A particle in a polyomino of 17 squares

· A B · · · ·
· C D E F · ·
G H I J K L M
N · O P Q · ·

A to Q are unit squares. Bound the lowest eigenvalue λ of the continuum −∇² in the lettered region, with ψ = 0 on its walls. Which shared edges matter most to the lower bound?

Bounds are rounded outwards (lower ones down, upper ones up). Gaps and losses come from the printed bounds.

Enlarging the region lowers λ, so the enclosing 7×4 box gives λ ≥ π²(1/49 + 1/16) ≥ 0.8182. Rounding it into a disc of the same area 17 also lowers it (Faber–Krahn), so λ ≥ 2.4048²π/17 ≥ 1.068. Along a wall-to-wall chord of length ℓ, the kinetic energy is at least π²/ℓ² per unit probability. Summed over the axis-parallel chords through a point, 1/ℓ² is 1/49 + 1/16 = 65/784 in I; 1/16 + 1/16 = 1/8 in D; 1/49 + 1/9 = 58/441 in H, J and K; 1/16 + 1/9 = 25/144 in C, E, F and O; 1/9 + 1/9 = 2/9 in P and Q; 1/49 + 1/4 = 53/196 in G; and no less in A, B, L, M and N. So λ ≥ 65π²/784 ≥ 0.8182.

The inscribed 3×3 rectangle DEFIJKOPQ gives λ ≤ 2π²/9 ≤ 2.194. A better trial state mixes the normalized ground states of three rectangles, each extended by zero: u₁ on DEFIJKOPQ (3×3, level 2.194), u₂ on CDEFHIJK (4×2, level 3.085) and u₃ on ABCDHI (2×3, level 3.565). Where they overlap, (∫uᵢuⱼ, ∫∇uᵢ·∇uⱼ) is (0.722, 1.24) for u₁u₂; (0.113, −0.384) for u₁u₃; (0.486, 0.834) for u₂u₃. These are rounded to the safe side, and ψ = 5u₁ + u₂ + 2u₃ has ∫ψ² ≥ 41.424 and ∫|∇ψ|² ≤ 80.251, so λ ≤ 1.938.

Hersch's method gives each shared edge its own number p, and adds p∫ψ² over that edge to the energy on one side and −p∫ψ² on the other, which changes nothing in total. Each square then separates into intervals with these Robin coefficients at their ends (∞ at walls), and λ is at least the lowest square's level. The table gives each interval's two coefficients and its ground state, with rounded constants and coordinates measured within the square, and adds up the exact levels, each rounded down.

square | x ends: ground state | y ends: ground state | level ≥
A | (∞, −0.59): sin(1.06x) | (−0.82, ∞): sin(0.722(1−y)) | 1.133 + 0.520 = 1.653
B | (0.59, ∞): sin(1.88(1−x)) | (−1.56, ∞): sinh(1.37(1−y)) | 3.517 − 1.881 = 1.636
C | (∞, −0.57): sin(1.09x) | (−0.14, 0.82): cos(0.677y + 0.20) | 1.184 + 0.458 = 1.642
D | (0.57, 0.36): cos(0.924x − 0.55) | (−0.15, 1.56): sin(0.886(1−y) + 0.52) | 0.854 + 0.785 = 1.639
E | (−0.36, 0.62): sin(0.184(1−x) + 0.29) | (−0.4, ∞): sin(1.26(1−y)) | 0.033 + 1.598 = 1.631
F | (−0.62, ∞): sin(1.03(1−x)) | (−0.8, ∞): sin(0.759(1−y)) | 1.057 + 0.576 = 1.633
G | (∞, −2.14): sinh(2.07x) | (2.88, ∞): sin(2.44(1−y)) | −4.299 + 5.948 = 1.649
H | (2.14, −1.14): sinh(1.05x + 0.54) | (∞, 0.14): sin(1.66y) | −1.098 + 2.739 = 1.641
I | (1.14, −0.12): cos(0.807x − 0.95) | (1.12, 0.15): cos(0.994y − 0.84) | 0.651 + 0.988 = 1.639
J | (0.12, 0.65): cos(0.817x − 0.15) | (0.67, 0.4): cos(0.984y − 0.60) | 0.668 + 0.968 = 1.636
K | (−0.65, 2.87): sin(0.450(1−x) + 0.16) | (0.85, 0.8): cos(1.20y − 0.62) | 0.202 + 1.445 = 1.647
L | (−2.87, 2.88): sinh(2.87(1−x) + 3.2) | (∞, ∞): sin(πy) | −8.237 + 9.869 = 1.632
M | (−2.88, ∞): sinh(2.86(1−x)) | (∞, ∞): sin(πy) | −8.187 + 9.869 = 1.682
N | (∞, ∞): sin(πx) | (∞, −2.88): sinh(2.86y) | 9.869 − 8.187 = 1.682
O | (∞, −0.22): sin(1.42x) | (∞, −1.12): sinh(0.607y) | 2.007 − 0.369 = 1.638
P | (0.22, 0.56): cos(0.842x − 0.26) | (∞, −0.67): sin(0.963y) | 0.709 + 0.927 = 1.636
Q | (−0.56, ∞): sin(1.10(1−x)) | (∞, −0.85): sin(0.661y) | 1.209 + 0.436 = 1.645

Hence λ ≥ 1.631, set by E. Subdividing tightens this. Each row below uses the optimal p on its grid for the lower bound, and Rayleigh–Ritz with piecewise biquadratic functions for the upper one. Graded parts grow as 1:3:5:… from both ends.

parts per side | numbers p | functions | lower | upper | gap/upper | time
1 | 22 | 45 | 1.639 | 1.775 | 7.7% | 9 ms
2 equal | 112 | 225 | 1.689 | 1.762 | 4.1% | 30 ms
4 equal | 496 | 993 | 1.722 | 1.756 | 1.9% | 0.3 s
8 equal | 2080 | 4161 | 1.738 | 1.754 | 0.91% | 0.3 s
8 graded | 2080 | 4161 | 1.7441 | 1.7519 | 0.45% | 0.3 s
16 graded | 8512 | 17025 | 1.7494 | 1.7517 | 0.13% | 1.5 s

The certificate's 1.631 closes 82% of the gap between Faber–Krahn's 1.068 and the upper bound 1.7517.

The undivided squares give 1.639 with optimal p. Here one edge at a time is held at p = 0, a plain Neumann cut, and the others are re-optimized.

edge | size of its best p | λ ≥ | loss
B–D | 1.56 | 1.475 | 0.164
I–O | 1.12 | 1.484 | 0.155
H–I | 1.14 | 1.495 | 0.144
K–L | 2.87 | 1.518 | 0.121
J–P | 0.67 | 1.531 | 0.108
J–K | 0.65 | 1.540 | 0.099
E–J | 0.40 | 1.584 | 0.055
C–D | 0.57 | 1.586 | 0.053
K–Q | 0.85 | 1.586 | 0.053
F–K | 0.80 | 1.590 | 0.049
D–E | 0.36 | 1.610 | 0.029
G–H | 2.14 | 1.612 | 0.027
E–F | 0.62 | 1.615 | 0.024
A–C | 0.83 | 1.619 | 0.020

No other edge costs more than the last row. The largest p, 2.89 at L–M (tied with one other), isn't the most needed: its two squares hold 0.1% of the best trial state, and those of B–D hold 15%.